How much frustration a ferromagnet on the anisotropic J₁–J₂ square lattice survives, J = (−1, −0.25, J₃)

Spins 1/2 sit on the infinite anisotropic J₁–J₂ square lattice (chains coupled by rungs and diagonals). Its 2D cell has one site (A), and A(1,0) is A shifted by (1,0) cells. Each cell's four bonds form three symmetry classes:
class 1, J₁ = −1: A–A(1,0) (making chains)
class 2, J₂ = −0.25: A–A(0,1) (making chains)
class 3, J₃ > 0: A–A(1,1), A–A(1,−1) (second neighbours, making separate nets)
H = Σ J Sᵢ·Sⱼ counts each bond once, with ħ = 1. Bound J₃*, the largest J₃ at which the fully polarized state is a ground state.

Bounds are rounded outwards (lower ones down, upper ones up), and a tiny safety margin can shift even round values. Gaps and percentages come from the printed bounds.

Let p₁, p₂, p₃ average the singlet projector Π = 1/4 − S·S by class. A cell's energy exceeds the polarized state's by p₁ + 0.25 p₂ − 2J₃p₃. Three spins obey aΠ₁₂ + bΠ₂₃ ≥ Π₁₃/(1/a + 1/b) for a, b > 0, like conductances in series. The path A–A(1,0)–A(1,1) spans a class-3 bond. Sharing each ferromagnetic coupling among that path's symmetry copies gives 1/2 to its one class-1 bond and 1/8 to its one class-2 bond. So J₃* ≥ 1/(2 + 8) = 1/10.

To test magnons of long wavelength, tilt the spins by small angles proportional to u = 0 on A, growing by 0 and 1 per cell along the axes. A bond's Π is then proportional to (Δu)², and by class Σ(Δu)² is 0, 1 and 2 × 1² = 2. So J₃* ≤ (0.25 × 1)/2 = 1/8 = 0.125.

Each of these optimized states lies below the polarized one for J₃ over its entry, by interval arithmetic.
state | J₃* ≤
two unentangled spins, repeated by (1,0) (0,2), with p₃ = 0.50 | 0.126
one 16-site cluster, repeated by (4,0) (0,4), with p₃ = 0.51 | 0.121
one 16-site cluster joined by three 4-site gates, repeated by (4,0) (0,4), with p₃ = 0.51 | 0.119
A search for compact bound states of three or four magnons found none that beats one magnon. With two magnons, the best state found gains less than 0.001 on one magnon.

Spread the coefficients of p₁ + 0.25 p₂ − 2J₃p₃ over a cluster to make an operator W, perhaps with added terms whose weights cancel over equivalent places. If W ≥ 0, then summing its symmetry copies shows that no state lies below the polarized one, so J₃* ≥ J₃. Here are six of 50 clusters tried with tuned weights, each the best trade-off of bound and simplicity in its size range, except V, picked as a weaker contrast:
I, a triangle with two of its twelve neighbours: A, A(−1,0), A(0,1), A(−1,1), A(0,−1)
II, a class-1 bond with six of its ten neighbours: A, A(1,0), A(−1,0), A(2,0), A(0,1), A(0,−1), A(1,1), A(1,−1)
III, A with its eight neighbours and two further sites: A, A(0,1), A(0,−1), A(1,0), A(−1,0), A(0,2), A(0,−2), A(1,1), A(1,−1), A(−1,1), A(−1,−1)
IV, A with its eight neighbours and four further sites: A, A(0,1), A(0,−1), A(1,0), A(−1,0), A(0,2), A(0,−2), A(2,0), A(−2,0), A(1,1), A(1,−1), A(−1,1), A(−1,−1)
V, a class-3 square with seven of its 17 neighbours and two further sites: A, A(1,1), A(2,0), A(1,−1), A(1,0), A(−1,0), A(3,0), A(−2,0), A(4,0), A(−1,1), A(−1,−1), A(3,1), A(3,−1)
VI, a tetrahedron with ten of its twelve neighbours: A, A(−1,0), A(0,1), A(−1,1), A(−2,0), A(−2,1), A(−1,−1), A(−1,2), A(0,−1), A(0,2), A(1,0), A(1,1), A(−2,−1), A(−2,2)
The table has the best J₃ at which a search by Newton's method certified each, to 0.001, with the number of free weights in brackets.
cluster | sites | equal weights | tuned weights | added pair terms | added four-site terms | gap relative to 0.119 | seconds
I | 5 | 0.106 | 0.109 (5) | none free | 0.109 (6) | 8.4% | 0.2
II | 8 | 0.105 | 0.113 (3) | none free | 0.113 (6) | 5.0% | 0.9
III | 11 | 0.085 | 0.115 (5) | 0.115 (9) | 0.115 (71) | 3.4% | 34
IV | 13 | 0.110 | 0.116 (7) | 0.116 (14) | not run | 2.5% | 16
V | 13 | 0.099 | 0.099 (5) | 0.099 (14) | not run | 17% | 6
VI | 14 | 0.109 | 0.116 (17) | 0.116 (35) | not run | 2.5% | 50

At J₃ = 0.11, number the sites of II from 1 to 8 and share out these weights evenly:
Π, class 1, total 1: 0.8 over 1–2; 0.1 over 1–3, 2–4; 0.1 over 5–7, 6–8
Π, class 2, total 0.25: 0.25 over 1–5, 1–6, 2–7, 2–8
Π, class 3, total −0.22: −0.22 over 1–7, 1–8, 2–5, 2–6; 0 over 3–5, 3–6, 4–7, 4–8
Interval Cholesky factorization proves W ≥ 0.0016 outside the polarized multiplet, where it vanishes, so J₃* ≥ 0.11. The table's 0.113 comes from a separate certificate at that J₃, with the weights tuned to seven decimals.

The best lower bound is the table's entry for IV with tuned weights, whose certificate isn't printed. So 0.116 ≤ J₃* ≤ 0.119. Cluster IV closes 84% of the distance from 0.1 to 0.119. The softest single magnon found would put the threshold at 0.125, which the state of one 16-site cluster joined by three 4-site gates proves too high by at least 0.006.